Zero-point isotope shift between ⁷²Ge³¹P and ⁷⁴Ge³¹P

The ²Σ⁺ state of ⁷²Ge³¹P, not rotating and with electron spin ignored, is modelled in cm⁻¹ on the whole line by

H = −1.993325 d²/dx² + V, V = 35000y² + 1600y³ + 500y⁴ − 700y⁵, y = 1 − e⁻ˣ < 1.

Here x = 1.6(r − 2.067) for a bond length r in Å, and the reduced mass 21.65002 u gives the kinetic coefficient K = 1.993325. V was fitted to CCSD(T)/def2-TZVPP energies from 1.86 to 2.34 Å (rms error 0.8 cm⁻¹ about its unrounded minimum) and made to keep a single well outside that range; the rounded numbers define H.

For ⁷⁴Ge³¹P (reduced mass 21.82772 u) V is the same and K = 1.977098. With E(K) the lowest eigenvalue, bound Δ = E(1.993325) − E(1.977098), and the rms spread of r in ⁷²Ge³¹P. All claims are about this model, not about experiment.

Bounds, including derived ones and any figure marked "at least", are rounded outwards (lower ones down, upper ones up). Percentages of Δ come from the printed bounds, and ⟨V⟩ is the printed upper bound less the kinetic energy.

Sturm's theorem gives V ≥ 34380(y + 0.00017)² − 0.06, a Morse curve, so at each K used below

E(K) ≥ 1.00017√(34380K) − K/4 − 0.06.

This is 261.26 for ⁷²Ge³¹P and 260.20 for ⁷⁴Ge³¹P. The state exp(−px − be⁻ˣ) has kinetic energy Kp/2. For ⁷²Ge³¹P, p = 132.03 and b = 132.5 give 131.58935 and ⟨V⟩ ≈ 132.08759, so E ≤ 263.67694, with energy variance 0.8001. For ⁷⁴Ge³¹P, p = 132.53 and b = 133 give 131.01240 and ⟨V⟩ ≈ 131.59097, so E ≤ 262.60337, with energy variance 0.8022. From V ≥ 34400(y + 0.0004)² − 1, the next levels are at least 780.4 and 777.2. Temple's inequality subtracts 0.8001/516.72 and 0.8022/514.60, leaving the lower bounds 263.67538 and 262.60180.

Subtracting gives −1.4 ≤ Δ ≤ 3.5 with the Morse bound, which does not even fix the sign. But H is linear in K, so E(K) is concave, and the slope Δ/0.016227 lies between those of chords reaching a distance h further out on either side, to fictitious masses. Errors in E are then multiplied by 0.016227/h, while curvature costs more as h grows. With h = 0.3, the Morse formula gives E(2.293325) ≥ 280.2 and E(1.677098) ≥ 239.68, so

(280.2 − 263.67694)/0.3 ≤ Δ/0.016227 ≤ (262.60337 − 239.68)/0.3, or 0.89 ≤ Δ ≤ 1.24.

The table repeats this with three grades of bound on E, each also calculated at the fictitious masses. The last multiplies the trial state by a sextic in y (5 ms per mass), which gives [263.6764014, 263.6764015] and [262.6028119, 262.6028120] for the two real ones.

Δ from | Morse | Temple | Temple, 7 functions
subtraction | [−1.4, 3.5] | [1.0720, 1.0752] | [1.0735894, 1.0735896]
h = 1 | [0.91, 1.30] | [0.96, 1.27] | [0.96, 1.27]
h = 0.3 | [0.89, 1.24] | [1.033, 1.121] | [1.033, 1.121]
h = 0.08 | [0.5, 1.6] | [1.060, 1.088] | [1.060, 1.087]
h = 0.02 | [−0.9, 3.1] | [1.067, 1.080] | [1.0687, 1.0786]
h = 0.004 | [−9, 11] | [1.064, 1.083] | [1.0708, 1.0764]

With the Morse bound, chords at h = 0.3 narrow the width from 456% of Δ to 33%. With Temple's, subtraction (0.30% of Δ) beats the best chords (1.2%, at h = 0.02). With 7 functions, subtraction (1.9×10⁻⁵% of Δ) beats the best chords (0.52%, at h = 0.004). The table's best ends give 1.0735894 ≤ Δ ≤ 1.0735896 cm⁻¹. The harmonic rule √35000·(√1.993325 − √1.977098) = 1.077308 is too high by at least 0.0037; less the Morse term 0.016227/4 it is 1.073251, too low by at least 0.00033.

The slope dE/dK is ⟨−d²/dx²⟩. Chords to K = 1.993325 ± 0.002, with 11 functions, put it between 66.008 and 66.042, so Heisenberg's inequality gives Var x ≥ 1/(4·66.042). In the other direction, the sum rule Σₙ(Eₙ − E₀)|x₀ₙ|² = 1.993325 gives Var x ≤ 1.993325/(E₁ − E₀). From V ≥ 34400(y + 0.0007)² − 1, E₂ ≥ 1296, and Lehmann's method with 10 functions proves E₁ − E₀ ≥ 524.62. Dividing by the scale 1.6 Å⁻¹, the rms spread of r in ⁷²Ge³¹P lies in [3.8453, 3.8526] pm. A grid solution has 3.8492 pm, with 0.35% of the sum rule beyond n = 1 (both uncertified). The harmonic value 3.83922 pm is too low by at least 0.0060 pm.

Gaps and ratios use the printed bounds unless stated. Intermediate decimals and uncertified values are each rounded from full precision.